Local energies for Rydberg atoms with blockade on a strip of five triangles

The bonds ⟨ij⟩ are 1–2, 1–3, 2–3, 2–4, 3–4, 3–5, 4–5, 4–6, 5–6, 5–7, 6–7. Each atom is 0 or 1 (excited, at energy δ), and bonded atoms are never both excited. Each allowed flip has amplitude −g. Enclose the lowest eigenvalue E₀ for
  (a) g = 1; δ = −3
  (b) g = 2; δ = −1

Bounds are rounded outwards (lower ones down, upper ones up). Percentages come from the rounded numbers as printed.

(a) No off-diagonal element is positive, so by Perron–Frobenius some ground state is nonnegative and has every symmetry. Up to the site permutation (1 7)(2 6)(3 5), the amplitudes (with their weights) are ψ₁ on 0000000 (1), ψ₂ on 1000000 (2), ψ₃ on 0100000 (2), ψ₄ on 0010000 (2), ψ₅ on 0001000 (1), ψ₆ on 1001000 (2), ψ₇ on 1000100 (2), ψ₈ on 1000010 (2), ψ₉ on 1000001 (1), ψ₁₀ on 0100100 (2), ψ₁₁ on 0100010 (1), ψ₁₂ on 1001001 (1). The weight w counts the configurations that share an amplitude. H is symmetric for the squared norm Σ wψ², and ⟨H⟩ = Σ wψ(Hψ)/Σ wψ². On the amplitudes, H acts as
  (Hψ)₁ = −2ψ₂ − 2ψ₃ − 2ψ₄ − ψ₅
  (Hψ)₂ = −ψ₁ − 3ψ₂ − ψ₆ − ψ₇ − ψ₈ − ψ₉
  (Hψ)₃ = −ψ₁ − 3ψ₃ − ψ₈ − ψ₁₀ − ψ₁₁
  (Hψ)₄ = −ψ₁ − 3ψ₄ − ψ₇ − ψ₁₀
  (Hψ)₅ = −ψ₁ − 3ψ₅ − 2ψ₆
  (Hψ)₆ = −ψ₂ − ψ₅ − 6ψ₆ − ψ₁₂
  (Hψ)₇ = −ψ₂ − ψ₄ − 6ψ₇
  (Hψ)₈ = −ψ₂ − ψ₃ − 6ψ₈
  (Hψ)₉ = −2ψ₂ − 6ψ₉ − ψ₁₂
  (Hψ)₁₀ = −ψ₃ − ψ₄ − 6ψ₁₀
  (Hψ)₁₁ = −2ψ₃ − 6ψ₁₁
  (Hψ)₁₂ = −2ψ₆ − ψ₉ − 9ψ₁₂
The row sums are −7, −8, −7, −6, −6, −9, −8, −8, −9, −8, −8, −12, so E₀ ≥ −12 (Gershgorin).

For any positive ψ, the lowest level is a weighted average of the entry-by-entry ratios Hψ/ψ, as the overlap of ψ with that nonnegative ground state shows. So the least ratio is a lower bound (Barta), while ⟨H⟩ is an upper bound. ψ = (1, 1, 1, 1, 1, 2, 1, 1, 2, 1, 1, 6) gives Hψ = (−7, −10, −7, −6, −8, −20, −8, −8, −20, −8, −8, −60), with ratios −7, −10, −7, −6, −8, −10, −8, −8, −10, −8, −8, −10. The least gives E₀ ≥ −10, and ⟨H⟩ = (−7 − 20 − 14 − 12 − 8 − 80 − 16 − 16 − 40 − 16 − 8 − 360)/(1 + 2 + 2 + 2 + 1 + 8 + 2 + 2 + 4 + 2 + 1 + 36) = −199/21 ≤ −9.4761.

ψ = (4, 9, 2, 2, 9, 26, 3, 3, 26, 2, 2, 84) gives Hψ = (−35, −89, −17, −15, −83, −258, −29, −29, −258, −16, −16, −834), with ratios of about −8.75, −9.89, −8.5, −7.5, −9.22, −9.92, −9.67, −9.67, −9.92, −8, −8, −9.93. The least gives E₀ ≥ −139/14 ≥ −9.9286, and ⟨H⟩ = (−140 − 1602 − 68 − 60 − 747 − 13416 − 174 − 174 − 6708 − 64 − 32 − 70056)/(16 + 162 + 8 + 8 + 81 + 1352 + 18 + 18 + 676 + 8 + 4 + 7056) ≤ −9.9118.

Hence −9.9286 ≤ E₀ ≤ −9.9118, a gap of 1.8% of the trial energy's depth below the best unsymmetrized configuration (at −9). Numerically (uncertified) E₀ ≈ −9.9172, so the lower bound has 68% of the slack.

(b) Now
  (Hψ)₁ = −4ψ₂ − 4ψ₃ − 4ψ₄ − 2ψ₅
  (Hψ)₂ = −2ψ₁ − ψ₂ − 2ψ₆ − 2ψ₇ − 2ψ₈ − 2ψ₉
  (Hψ)₃ = −2ψ₁ − ψ₃ − 2ψ₈ − 2ψ₁₀ − 2ψ₁₁
  (Hψ)₄ = −2ψ₁ − ψ₄ − 2ψ₇ − 2ψ₁₀
  (Hψ)₅ = −2ψ₁ − ψ₅ − 4ψ₆
  (Hψ)₆ = −2ψ₂ − 2ψ₅ − 2ψ₆ − 2ψ₁₂
  (Hψ)₇ = −2ψ₂ − 2ψ₄ − 2ψ₇
  (Hψ)₈ = −2ψ₂ − 2ψ₃ − 2ψ₈
  (Hψ)₉ = −4ψ₂ − 2ψ₉ − 2ψ₁₂
  (Hψ)₁₀ = −2ψ₃ − 2ψ₄ − 2ψ₁₀
  (Hψ)₁₁ = −4ψ₃ − 2ψ₁₁
  (Hψ)₁₂ = −4ψ₆ − 2ψ₉ − 3ψ₁₂
The row sums are −14, −11, −9, −7, −7, −8, −6, −6, −8, −6, −6, −9, so E₀ ≥ −14.

ψ = (5, 4, 3, 3, 3, 3, 2, 2, 3, 2, 2, 3) gives Hψ = (−46, −34, −25, −21, −25, −26, −18, −18, −28, −16, −16, −27), with ratios of about −9.2, −8.5, −8.33, −7, −8.33, −8.67, −9, −9, −9.33, −8, −8, −9. The least gives E₀ ≥ −28/3 ≥ −9.3334, and ⟨H⟩ = (−230 − 272 − 150 − 126 − 75 − 156 − 72 − 72 − 84 − 64 − 32 − 81)/(25 + 32 + 18 + 18 + 9 + 18 + 8 + 8 + 9 + 8 + 4 + 9) = −707/83 ≤ −8.5180.

ψ = (18, 15, 10, 8, 11, 12, 7, 8, 13, 6, 6, 13) gives Hψ = (−154, −131, −86, −70, −95, −102, −60, −66, −112, −48, −52, −113), with ratios of about −8.56, −8.73, −8.6, −8.75, −8.64, −8.5, −8.57, −8.25, −8.62, −8, −8.67, −8.69. The least gives E₀ ≥ −35/4 = −8.75, and ⟨H⟩ = (−2772 − 3930 − 1720 − 1120 − 1045 − 2448 − 840 − 1056 − 1456 − 576 − 312 − 1469)/(324 + 450 + 200 + 128 + 121 + 288 + 98 + 128 + 169 + 72 + 36 + 169) ≤ −8.5863.

Hence −8.75 ≤ E₀ ≤ −8.5863, a gap of 2.9% of the trial energy's depth below the best unsymmetrized configuration (at −3). Numerically E₀ ≈ −8.5902, so the lower bound has 98% of the slack.